The order of the low levels of Li₂H₂⁶⁺ (R × 2R rectangle, R = 1.25 bohr)

Two electrons move in the continuum around fixed nuclei: Li(1), H(1), Li(2) and H(2) go round a rectangle, whose side Li(1)–H(1) is R and whose side H(1)–Li(2) is 2R, where R = 1.25. In atomic units Ĥ = h₁ + h₂ + 1/r₁₂, with h = −∇²/2 − 3/r_Li(1) − 1/r_H(1) − 3/r_Li(2) − 1/r_H(2). Energies omit the nuclear repulsion, 2·3/1.25 + 2·3/2.5 + 1/2.795 + 9/2.795 ≈ 10.778. The point group is C2h, with Li(1) at (1.40, 0, 0), H(1) at (0.84, 1.12, 0), Li(2) at (−1.40, 0, 0) and H(2) at (−0.84, −1.12, 0). Levels are numbered 1¹Ag, 2¹Ag, … in each sector. How much of their order can be proved?

Bounds are rounded outwards (lower ones down, upper ones up). Gaps come from the printed numbers.

The states of h below −1.78 are counted by the eigenvalues above 1 of its Birman–Schwinger kernel. Expanding that in 1540 Sturmians, with a bound on the rest, shows that eigenvalue number 21 is at most 0.976, so there are only 20: 7×ag + 7×bu + 4×au + 2×bg. Gaussian orbitals |i⟩ approximate those, and bg + 2×ag + 3×bu + au more allow for correlation. Bounds on their residuals prove h ≥ Σ eᵢ|i⟩⟨i| − 1.78(1 − P), where P projects on all 27. These are the main ones used below, with their radius about the centre of charge, their mean inverse distance from each kind of centre (which shows where they sit) and their e:

orbital | √⟨r²⟩ | ⟨1/r_Li(1)⟩ | ⟨1/r_H(1)⟩ | e
1ag | 1.46 | 1.65 | 0.62 | −6.818
1bu | 1.48 | 1.68 | 0.62 | −6.785
2ag | 1.32 | 0.77 | 0.79 | −4.070
2bu | 1.62 | 0.64 | 0.91 | −3.822
1au | 1.7 | 0.61 | 0.55 | −3.349
3ag | 1.8 | 0.65 | 0.76 | −3.311

Without repulsion a configuration has its bare energy, the sum of its e. A state with an electron outside P is only known to lie above −6.818 − 1.78 = −8.598, a ceiling on every bound from these orbitals. Bazley's projection restores part of the repulsion: by Cauchy–Schwarz, 1/r₁₂ is at least the operator that is (Q r₁₂ Q)⁻¹ on a set Q of configurations and 0 elsewhere, so that replacement lowers every level. Here Q holds all 729 products, and the true Ĥ in the same space gives upper bounds (26 s). Each gap is relative to the level's distance below the one-electron ion at −6.816.

level | leading configuration (uncertified) | its bare energy | lower | upper | gap
1¹Ag | (1ag)² 52% | −6.818 − 6.818 = −13.636 | −13.236 | −13.231 | 0.078%
1³Bu | 1ag 1bu over 99% | −6.818 − 6.785 = −13.603 | −13.235 | −13.230 | 0.078%
1¹Bu | 1ag 1bu 96% | −6.818 − 6.785 = −13.603 | −12.093 | −11.887 | 4.1%
2¹Ag | (1bu)² 50% | −6.785 − 6.785 = −13.570 | −12.090 | −11.887 | 4.0%
1³Ag | 1ag 2ag 86% | −6.818 − 4.070 = −10.888 | −10.332 | −10.317 | 0.43%
2³Bu | 1bu 2ag 78% | −6.785 − 4.070 = −10.855 | −10.309 | −10.296 | 0.37%
3¹Ag | 1ag 2ag 63% | −6.818 − 4.070 = −10.888 | −10.288 | −10.260 | 0.81%
2¹Bu | 1bu 2ag 59% | −6.785 − 4.070 = −10.855 | −10.274 | −10.249 | 0.73%
3³Bu | 1ag 2bu 73% | −6.818 − 3.822 = −10.640 | −10.082 | −10.060 | 0.68%
2³Ag | 1bu 2bu 79% | −6.785 − 3.822 = −10.607 | −10.058 | −10.038 | 0.62%
3¹Bu | 1ag 2bu 50% | −6.818 − 3.822 = −10.640 | −10.012 | −9.945 | 2.1%
4¹Ag | 1bu 2bu 53% | −6.785 − 3.822 = −10.607 | −10.004 | −9.941 | 2.0%
1³Au | 1ag 1au 87% | −6.818 − 3.349 = −10.167 | −9.685 | −9.675 | 0.35%
1¹Au | 1ag 1au 83% | −6.818 − 3.349 = −10.167 | −9.667 | −9.654 | 0.46%
1¹Bg | 1bu 1au 80% | −6.785 − 3.349 = −10.134 | −9.654 | −9.644 | 0.35%
1³Bg | 1bu 1au 84% | −6.785 − 3.349 = −10.134 | −9.654 | −9.644 | 0.35%
3³Ag | 1ag 3ag 86% | −6.818 − 3.311 = −10.129 | −9.555 | −9.533 | 0.81%
4³Bu | 1bu 3ag 87% | −6.785 − 3.311 = −10.096 | −9.526 | −9.504 | 0.82%
5¹Ag | 1ag 3ag 75% | −6.818 − 3.311 = −10.129 | −9.502 | −9.457 | 1.7%
4¹Bu | 1bu 3ag 74% | −6.785 − 3.311 = −10.096 | −9.484 | −9.442 | 1.6%

The same calculation puts every other level at −9.275 or above, so exactly 11·1 + 9·3 = 38 states lie lower, counting each level's spin and spatial degeneracy. The proved order is {1¹Ag, 1³Bu} < {1¹Bu, 2¹Ag} < 1³Ag < 2³Bu < {3¹Ag, 2¹Bu} < 3³Bu < 2³Ag < {3¹Bu, 4¹Ag} < 1³Au < {1¹Au, 1¹Bg, 1³Bg} < 3³Ag < 4³Bu < {5¹Ag, 4¹Bu}, with overlapping enclosures in braces. Repulsion puts 4³Bu below 5¹Ag, although 1bu 3ag starts 0.033 above 1ag 3ag.

Separate Temple–Lehmann bounds with correlated Gaussians narrow 1¹Ag to [−13.2317948, −13.2317824], 1³Bu to [−13.2308244, −13.2307969] and 1¹Bu to [−11.9096108, −11.9095703]. That sharpens the order to 1¹Ag < 1³Bu < {2¹Ag, 1¹Bu} < 1³Ag < 2³Bu < {3¹Ag, 2¹Bu} < 3³Bu < 2³Ag < {3¹Bu, 4¹Ag} < 1³Au < {1¹Au, 1¹Bg, 1³Bg} < 3³Ag < 4³Bu < {5¹Ag, 4¹Bu}.

Where one configuration makes up at least half of both a triplet and a singlet of the same symmetry, the best of these enclosures test Hund's rule. The means are those of the pure configuration in each spin:

configuration | levels | ⟨r₁₂⟩ | ⟨1/r₁₂⟩ | singlet − triplet | lower level
1ag 1bu | 1³Bu, 1¹Bu | 2.78, 0.739 | 0.371, 1.85 | [1.3211861, 1.3212541] | triplet
1ag 2ag | 1³Ag, 3¹Ag | 1.86, 1.80 | 0.628, 0.774 | [0.029, 0.072] | triplet
1bu 2ag | 2³Bu, 2¹Bu | 1.89, 1.79 | 0.628, 0.763 | [0.022, 0.060] | triplet
1ag 2bu | 3³Bu, 3¹Bu | 2.07, 1.98 | 0.581, 0.669 | [0.048, 0.137] | triplet
1bu 2bu | 2³Ag, 4¹Ag | 2.05, 2.02 | 0.586, 0.658 | [0.034, 0.117] | triplet
1ag 1au | 1³Au, 1¹Au | 2.12, 2.04 | 0.570, 0.637 | [0.008, 0.031] | triplet
1bu 1au | 1³Bg, 1¹Bg | 2.10, 2.08 | 0.575, 0.628 | [−0.010, 0.010] | undecided
1ag 3ag | 3³Ag, 5¹Ag | 2.12, 2.08 | 0.596, 0.680 | [0.031, 0.098] | triplet
1bu 3ag | 4³Bu, 4¹Bu | 2.16, 2.06 | 0.595, 0.679 | [0.020, 0.084] | triplet